Stability against breakup of charges (−1, −2, +2, +2) of masses (3, 3, 2, 1)

Four point charges move in continuous three-dimensional space, with H = Σ pᵢ²/2mᵢ + Σᵢ<ⱼ qᵢqⱼ/rᵢⱼ and ħ = 1. Particles 1 to 4 have charges −1, −2, +2, +2 and masses 3, 3, 2, 1. E is the bottom of the spectrum, at zero total momentum. Labels such as 13 name groups of particles. Is there a bound state, and by how much?

All bounds are rounded outwards (lower ones down, upper ones up). Percentages come from the printed numbers and, except the first trial function's, are rounded down.

By the HVZ theorem the continuum starts at the lowest breakup into two fragments. A trial energy proves binding only against lower bounds on those. A fragment with no attraction counts as 0, and a pair with attraction −g/r and ν = 1/mᵢ + 1/mⱼ has −g²/(2ν). Triples are bounded below by a verified local energy (Barta) or by their pairs. Upper bounds come from Gaussians or from their own breakups. Rounded outwards:
13: g = 2, ν = 5/6, energy −2.4
14: g = 2, ν = 4/3, energy −1.5
23: g = 4, ν = 5/6, energy −9.6
24: g = 4, ν = 4/3, energy −6
123: [−9.6164, −9.6000], not shown to be below its pair 23
124: [−6.0113, −6.0000], not shown to be below its pair 24
134: [−2.4043, −2.4000], not shown to be below its pair 13
234: [−9.6136, −9.6000], not shown to be below its pair 23

The breakups are:
fragments | their charges | energy
14 + 23 | +1, 0 | −11.1
234 + 1 | +2, −1 | [−9.6136, −9.6000]
123 + 4 | −1, +2 | [−9.6164, −9.6000]
13 + 24 | +1, 0 | −8.4
124 + 3 | −1, +2 | [−6.0113, −6.0000]
134 + 2 | +3, −2 | [−2.4043, −2.4000]
12 + 34 | −3, +4 | 0
The lowest is 14 + 23.

A first trial function is exp(−Σ aᵢⱼrᵢⱼ²), with a₁₃ = 0.011, a₁₄ = 0.63, a₂₃ = 6.5, a₂₄ = 0.017 and the rest zero. Its kinetic energy is (3/2)Σaν ≈ (3/2)(0.011 × 5/6 + 0.63 × 4/3 + 6.5 × 5/6 + 0.017 × 4/3) ≈ 9.43. Each ⟨1/r⟩ is √(8/(πΩ)), where Ω is the pair's resistance in a network of conductances aᵢⱼ: Ω₁₂ = 36.32, Ω₁₃ = 36.35, Ω₁₄ = 1.571, Ω₂₃ = 0.1537, Ω₂₄ = 35.98, Ω₃₄ = 36.01. The potential energy is 2 × 0.2648 − 2 × 0.2647 − 2 × 1.273 − 4 × 4.070 − 4 × 0.2660 + 4 × 0.2659 ≈ −18.83. The total, about −9.40, is 15% short of −11.1000.

Sums of such Gaussians, with every aᵢⱼ locally optimized as a random search adds terms, under a growing cap on their widths, give in ball arithmetic the upper bounds U. Margins are relative, and rounded down.
Gaussians | U | margin below −11.1000 | seconds
1 | −9.41 | −15.3% | 0.07
3 | −10.75 | −3.16% | 0.3
8 | −11.07 | −0.271% | 0.8
20 | −11.0975 | −0.0226% | 1.6
60 | −11.0995 | −0.00451% | 3.3
200 | −11.1012 | 0.0108% | 12

U first passes −11.1000 with 200 Gaussians. The system is bound, by at least 0.00120. A separate splitting of H into triples gives E ≥ −11.803, so the binding energy is at most 0.703.

In the last trial state (⟨1/r⟩ is rounded so as to raise the energy, and ⟨r⟩ is uncertified):
pairs | qᵢqⱼ | ⟨1/r⟩ | ⟨r⟩ | ⟨r⟩ of the pair alone
12 | +2 | 0.35394 | 6.74 | –
13 | −2 | 0.36432 | 6.74 | 0.625
14 | −2 | 1.5001 | 0.998 | 1.00
23 | −4 | 4.7677 | 0.316 | 0.313
24 | −4 | 0.36688 | 6.79 | 0.500
34 | +4 | 0.33928 | 6.80 | –